A sum of squares for the XYZ model on an infinite comb

Each site has a spin ½ with Pauli matrices X, Y, Z, and a string is a product of these. H is the sum of h over all shifts of the site numbers by multiples of 2. Enclose the ground-state energy per cell, e₀, for
  (a) h = 3X₁X₂ + X₁X₃ + 3Y₁Y₂ + Y₁Y₃ + 2Z₁Z₂ + 2Z₁Z₃
  (b) h = 4X₁X₂ + 2X₁X₃ + 2Y₁Y₂ + 3Y₁Y₃ + 4Z₁Z₂ + Z₁Z₃
  (c) h = −X₁X₂ + X₁X₃ − Y₁Y₂ − Y₁Y₃ + 2Z₁Z₂ + 2Z₁Z₃

Bounds are rounded outwards (lower ones down, upper ones up). Unless stated otherwise, percentages come from the rounded numbers as printed.

(a) Giving each term its own lowest eigenvalue, e₀ ≥ −12. The aim is to write the energy as a constant plus squares A†A, whose means cannot be negative. H is unchanged by shifts. Average the ground state over them, and write ≃ between operators that then have equal means. In A†A, two strings with real coefficients leave a cross term only if they commute, and a relative factor i reverses that. Take
  A₁ = 5 + Z₁Z₃ + 2X₃X₄ + 3Y₃Y₄ + Z₃Z₅
    A₁² = 40 + 10Z₁Z₃ + 20X₃X₄ + 30Y₃Y₄ + 10Z₃Z₅ + 2Z₁Z₅ − 12Z₃Z₄ ≃ 40 + 20Z₁Z₃ + 20X₁X₂ + 30Y₁Y₂ + 2Z₁Z₅ − 12Z₁Z₂
  A₂ = 3 + Y₁Y₃ + 3Z₃Z₄ + iY₃Z₄X₅
    A₂†A₂ = 20 + 6Y₁Y₃ + 18Z₃Z₄ + 6X₃X₅ ≃ 20 + 6Y₁Y₃ + 18Z₁Z₂ + 6X₁X₃
  A₃ = 3Z₁Z₃ − Z₃Z₅ + 3iY₁X₂Z₃
    A₃†A₃ = 19 − 6Z₁Z₅ + 18X₁X₂
Let W = 3A₁² + 5A₂†A₂ + A₃†A₃, and compare it with the energy term by term:
operator | coefficient in W | in 30h
X₁X₂ | 3·20 + 18 = 78 | 90
X₁X₃ | 5·6 = 30 | 30
Y₁Y₂ | 3·30 = 90 | 90
Y₁Y₃ | 5·6 = 30 | 30
Z₁Z₂ | 3·(−12) + 5·18 = 54 | 60
Z₁Z₃ | 3·20 = 60 | 60
Z₁Z₅ | 3·2 − 6 = 0 | 0
1 | 3·40 + 5·20 + 19 = 239 | 0
So 30h ≃ W − 239 + 12X₁X₂ + 6Z₁Z₂. As ⟨W⟩ ≥ 0 and no string's mean exceeds 1 in size, e₀ ≥ (−239 − 12 − 6)/30 = −257/30 ≥ −8.5667.

For an upper bound, take the uniform mixture with X₁X₂ = Z₁Z₂ = −1, repeated every two sites. Only products of the fixed strings have nonzero means, so ⟨X₁X₃⟩ = ⟨Y₁Y₃⟩ = ⟨Z₁Z₃⟩ = 0, ⟨Y₁Y₂⟩ = −1. This gives ⟨h⟩ = 3·(−1) + 3·(−1) + 2·(−1) = −8.

Hence −8.5667 ≤ e₀ ≤ −8, a gap of 7.1% of the trial energy's depth below the spectrum's mean (at 0). A ring of 12 sites gives −8.292 (uncertified). Of the unrounded lower bound's slack in that ring, in shares rounded to add up, the squares in turn hold 13%, 61%, 18%, and the leftover terms 8%.

(b) Term by term, e₀ ≥ −16. Average as before. Take
  A₁ = 9 + 3Z₁Z₃ + 9Y₃Y₄ − 2iZ₃Y₄X₅ − X₁X₄
    A₁†A₁ = 176 + 54Z₁Z₃ + 162Y₃Y₄ − 18X₁X₄ + 36X₃X₅ − 4X₁Z₃Z₄X₅ ≃ 176 + 54Z₁Z₃ + 162Y₁Y₂ − 18X₁X₄ + 36X₁X₃ − 4X₁Z₃Z₄X₅
  A₂ = 8 + X₁X₃ + Y₁Y₃ + 4X₃X₄ + 2Y₃Y₅ + 3Z₃Z₄
    A₂² = 95 + 16X₁X₃ + 16Y₁Y₃ + 64X₃X₄ + 32Y₃Y₅ + 48Z₃Z₄ − 2Z₁Z₃ + 8X₁X₄ + 4Y₁Y₅ − 24Y₃Y₄ ≃ 95 + 16X₁X₃ + 48Y₁Y₃ + 64X₁X₂ + 48Z₁Z₂ − 2Z₁Z₃ + 8X₁X₄ + 4Y₁Y₅ − 24Y₁Y₂
  A₃ = Y₁Y₃ − 3Z₁Z₃ − iX₁Z₃Y₅ − 3Z₂Z₃
    A₃†A₃ = 20 + 6X₁X₃ − 6Y₁Y₅ + 18Z₁Z₂
Let W = A₁†A₁ + 3A₂² + 2A₃†A₃:
operator | in W | in 48h
X₁X₂ | 3·64 = 192 | 192
X₁X₃ | 36 + 3·16 + 2·6 = 96 | 96
Y₁Y₂ | 162 + 3·(−24) = 90 | 96
Y₁Y₃ | 3·48 = 144 | 144
Z₁Z₂ | 3·48 + 2·18 = 180 | 192
Z₁Z₃ | 54 + 3·(−2) = 48 | 48
X₁X₄ | −18 + 3·8 = 6 | 0
X₁Z₃Z₄X₅ | −4 | 0
Y₁Y₅ | 3·4 + 2·(−6) = 0 | 0
1 | 176 + 3·95 + 2·20 = 501 | 0
So 48h ≃ W − 501 + 6Y₁Y₂ + 12Z₁Z₂ − 6X₁X₄ + 4X₁Z₃Z₄X₅. Thus e₀ ≥ (−501 − 6 − 12 − 6 − 4)/48 = −529/48 ≥ −11.0209.

For an upper bound, take the uniform mixture with X₁X₂ = Z₁Z₂ = −1, repeated every two sites. Then ⟨X₁X₃⟩ = ⟨Y₁Y₃⟩ = ⟨Z₁Z₃⟩ = 0, ⟨Y₁Y₂⟩ = −1. This gives ⟨h⟩ = 4·(−1) + 2·(−1) + 4·(−1) = −10.

Hence −11.0209 ≤ e₀ ≤ −10, a gap of 10% of the trial energy's depth below the spectrum's mean (at 0). A ring of 12 sites gives −10.537. The squares hold 21%, 21%, 15%, and the leftover terms 43%.

(c) Term by term, e₀ ≥ −8. Average as before. Take
  A₁ = 6 + X₁X₃ − 2Y₁Y₃ + 2Z₁Z₃ − X₃X₄ − Y₃Y₄ + 3Z₃Z₄ + Z₃Z₅
    A₁² = 57 + 20X₁X₃ − 28Y₁Y₃ + 28Z₁Z₃ − 6X₃X₄ − 6Y₃Y₄ + 34Z₃Z₄ + 12Z₃Z₅ − 2X₁X₄ + 4Y₁Y₄ + 12Z₁Z₄ + 4Z₁Z₅ + 6Z₄Z₅ ≃ 57 + 20X₁X₃ − 28Y₁Y₃ + 40Z₁Z₃ − 6X₁X₂ − 6Y₁Y₂ + 34Z₁Z₂ − 2X₁X₄ + 4Y₁Y₄ + 12Z₁Z₄ + 4Z₁Z₅ + 6Z₂Z₃
  A₂ = 6X₁X₃ − 2Z₁Z₃ − 2iY₁Z₃X₄ + 3iY₁X₃Z₄ − iZ₁X₃Y₄ + iY₁X₃Z₅ − 3X₂X₃
    A₂†A₂ = 64 + 24Y₁Y₃ − 36Z₁Z₄ − 12Y₁Y₄ − 12Z₁Z₅ − 36X₁X₂ + 2X₁X₄ − 16Y₃Y₄ + 12Y₁X₂Y₃X₄ + 6Z₄Z₅ ≃ 64 + 24Y₁Y₃ − 36Z₁Z₄ − 12Y₁Y₄ − 12Z₁Z₅ − 36X₁X₂ + 2X₁X₄ − 16Y₁Y₂ + 12Y₁X₂Y₃X₄ + 6Z₂Z₃
  A₃ = 2Z₁X₂Y₃ + 4X₁Y₃Z₄ − 3X₁Y₃Z₅ + 3iX₁X₄
    A₃†A₃ = 38 − 12Y₁X₂Y₃X₄ − 24Z₄Z₅ − 24Y₃Y₄ ≃ 38 − 12Y₁X₂Y₃X₄ − 24Z₂Z₃ − 24Y₁Y₂
Let W = 3A₁² + A₂†A₂ + A₃†A₃:
operator | in W | in 60h
X₁X₂ | 3·(−6) − 36 = −54 | −60
X₁X₃ | 3·20 = 60 | 60
Y₁Y₂ | 3·(−6) − 16 − 24 = −58 | −60
Y₁Y₃ | 3·(−28) + 24 = −60 | −60
Z₁Z₂ | 3·34 = 102 | 120
Z₁Z₃ | 3·40 = 120 | 120
X₁X₄ | 3·(−2) + 2 = −4 | 0
Y₁Y₄ | 3·4 − 12 = 0 | 0
Z₁Z₄ | 3·12 − 36 = 0 | 0
Z₁Z₅ | 3·4 − 12 = 0 | 0
Z₂Z₃ | 3·6 + 6 − 24 = 0 | 0
Y₁X₂Y₃X₄ | 12 − 12 = 0 | 0
1 | 3·57 + 64 + 38 = 273 | 0
So 60h ≃ W − 273 − 6X₁X₂ − 2Y₁Y₂ + 18Z₁Z₂ + 4X₁X₄. Thus e₀ ≥ (−273 − 6 − 2 − 18 − 4)/60 = −5.05.

For an upper bound, take these blocks side by side (unnormalized, with Z = 1 on ↑), repeated every four sites:
  4|↑↓⟩ + |↓↑⟩ on sites 1 and 2, with ⟨X₁⟩ = ⟨Y₁⟩ = 0, ⟨Z₁⟩ = 15/17, ⟨X₁X₂⟩ = ⟨Y₁Y₂⟩ = 8/17, ⟨Z₁Z₂⟩ = −1
  |↑↓⟩ + 4|↓↑⟩ on sites 3 and 4, with ⟨X₃⟩ = ⟨Y₃⟩ = 0, ⟨Z₃⟩ = −15/17, ⟨X₃X₄⟩ = ⟨Y₃Y₄⟩ = 8/17, ⟨Z₃Z₄⟩ = −1
A term's mean is the product of its parts' means in the blocks. The terms of h and of its shift by 2 give e₀ ≤ [−8/17 − 8/17 + 2·(−1) + 2·(15/17)·(−15/17) − 8/17 − 8/17 + 2·(−1) + 2·(−15/17)·(15/17)]/2 = −1300/289 ≤ −4.4982.

Hence −5.05 ≤ e₀ ≤ −4.4982, a gap of 12% of the trial energy's depth below the spectrum's mean (at 0). A ring of 12 sites gives −4.622. The squares hold 29%, 29%, 17%, and the leftover terms 25%.